One proton and four neutrons in the 0f7/2 shell with J = 0 and J = 1 pairing: bounds on the lowest I = 19/2, T = 3/2 level

One proton and four neutrons occupy one j = 7/2 orbit, a finite basis of 16 states, as in the simplest model of ⁴⁵Sc on a ⁴⁰Ca core. In MeV,
H = −n₀ − 0.25 n₁,
where n_J counts the pairs of angular momentum J = 0, …, 7 (isospin 1 for even J, 0 for odd). Bound E, the lowest of the two levels with total spin I = 19/2 and isospin T = 3/2.

After allowing for any numerical error, bounds are rounded outwards (lower ones down, upper ones up). Gaps and percentages come from the printed numbers.

⟨H⟩ depends only on the mean n_J ≥ 0, so minimizing it under any conditions that every state obeys bounds E from below. There are 5·4/2 = 10 pairs, so E ≥ 10·(−1) = −10. Written as a sum over pairs, T² fixes Y = n₀ + n₂ + n₄ + n₆ at T(T + 1)/2 + 3·5·3/8 = 15/2. Likewise I² fixes X = 2 n₁ + 6 n₂ + 12 n₃ + 20 n₄ + 30 n₅ + 42 n₆ + 56 n₇ at I(I + 1) + 5·3·j(j + 1) = 399/4 + 945/4 = 336. These sum rules give −2.834, at n₀ = 17/6, n₆ = 14/3 and n₇ = 5/2.

The square of the rank-k multipole operator (k = 2, …, 7) can't be negative. Recoupled into pairs, it is G_k = 5 + 2 Σ R_k(J) n_J ≥ 0, with R_k(J) = −8(−1)^J{7/2 7/2 J; 7/2 7/2 k} (a 6j symbol). The isovector one (k ≥ 1) is G′_k = 15 + 2 (Σ_(J even) − 3 Σ_(J odd)) R_k(J) n_J ≥ 0. The SO(5) quasi-spin Casimir gives n₀ = [(5 − v)(17 − v)/4 + t(t + 1) − 15/4]/8 at seniority v and reduced isospin t. State counting allows (v, t) = (3, 1/2) and (5, 3/2), with n₀ = 1/2 and 0, so n₀ ≤ 1/2.

Of these 14 inequalities the minimum violates four. Each step imposes the violated one that raises the bound most. Bounds come from the unrounded minima.
1. Imposing n₀ ≤ 1/2 gives E ≥ −0.954, at n₀ = 1/2, n₁ = 49/27, n₆ = 7 and n₇ = 37/54. In its place, G₃ (which was −4.4) would give −1.875, G₅ (which was −1.7) would give −2.301 and G₇ (which was −0.69) would give −2.661.
2. G₃ = 5 − (462 n₀ + 286 n₁ + 22 n₂ − 186 n₃ − 202 n₄ + 6 n₅ + 238 n₆ − 98 n₇)/231 is −5.17 there. Imposing G₃ ≥ 0 gives E ≥ −0.750, at n₀ = 1/2, n₁ ≈ 0.999, n₄ ≈ 2.00, n₆ ≈ 5.00 and n₇ ≈ 1.50.
Now all 14 hold. The linear program's multipliers give a certificate, in which no term after the first is negative in this sector. Using Σ n_J = 10,
H = −4391/5856 + (21/244) n₂ + (33/244) n₃ + (13/122) n₅ + (599/732) (1/2 − n₀) + (77/1952) G₃ + (77/732) (Y − 15/2) + (5/1464) (X − 336) ≥ −4391/5856.
Leaving out one group at a time, the linear program falls to −1.650 without seniority and to −0.954 without the odd-rank G_k, and can spare the G′_k or the even-rank G_k.

Trial states in this sector bound E from above. One of greatest G₂, with n_J ≈ 0.43, 0, 0.98, 0.39, 1.78, 0.36, 4.31, 1.75, gives E ≤ −0.433. The best I = 19/2, T = 3/2 vector in 4 determinants (6 ms), with n_J ≈ 0.50, 0, 0.88, 0.19, 1.91, 0.63, 4.22, 1.69, gives E ≤ −0.499. The best vector's excess of 0.251 MeV over −0.750 comes from the certificate's terms (multiplier times value in the unrounded state), led by (77/1952)·2.09 for G₃ (33%), (21/244)·0.875 for n₂ (30%), (13/122)·0.628 for n₅ (27%) and (33/244)·0.186 for n₃ (10%).

For O of the form a†a†a† (T1) or a†a†a (T2), the three-body terms of O†O + OO† ≥ 0 cancel, which leaves 37 matrix conditions on the n_J, of size ≤ 8. Step 2 violates six, above all T2 at rank 3/2 and isospin 1/2. That one implies −57 n₀ − 85 n₁ + 114 n₂ + 64 n₃ + 7 n₄ + 138 n₅ − 14 n₆ − 5 n₇ ≥ 0, where step 2 has −177, and this cut alone gives −0.642. With all 37, a minimum (uncertified) has n_J ≈ 0.50, 0.42, 0.63, 0.00, 1.89, 0.41, 4.47, 1.67.
conditions | E ≥ | gap | time
sum rules | −2.834 | 234% | <1 ms
linear program | −0.750 | 25% | 2 ms
+ T1 | −0.750 | 25% | 30 ms
+ T2 | −0.607 | 11% | 30 ms
Gaps to the upper bound are shares of the 1 MeV spread of the pair energies. So −0.607 ≤ E ≤ −0.499 MeV, with the lower bound from the T2 row, whose own certificate isn't printed.

Adding ⟨H⟩ ≤ −0.49 and extremizing each n_J encloses its mean in the true lowest state.
J | linear program | + T1, T2
0 | 0.18 to 0.50 | 0.36 to 0.50
1 | 0.00 to 1.24 | 0.00 to 0.52
2 | 0.00 to 2.74 | 0.13 to 1.75
3 | 0.00 to 1.87 | 0.00 to 0.96
4 | 0.00 to 4.12 | 1.18 to 3.15
5 | 0.00 to 2.10 | 0.00 to 1.40
6 | 2.67 to 6.26 | 3.50 to 5.05
7 | 0.30 to 2.50 | 0.95 to 2.30
An average state of this isospin has n₀ = 15/56, so the lowest one has at least 1.3 times as many J = 0 pairs.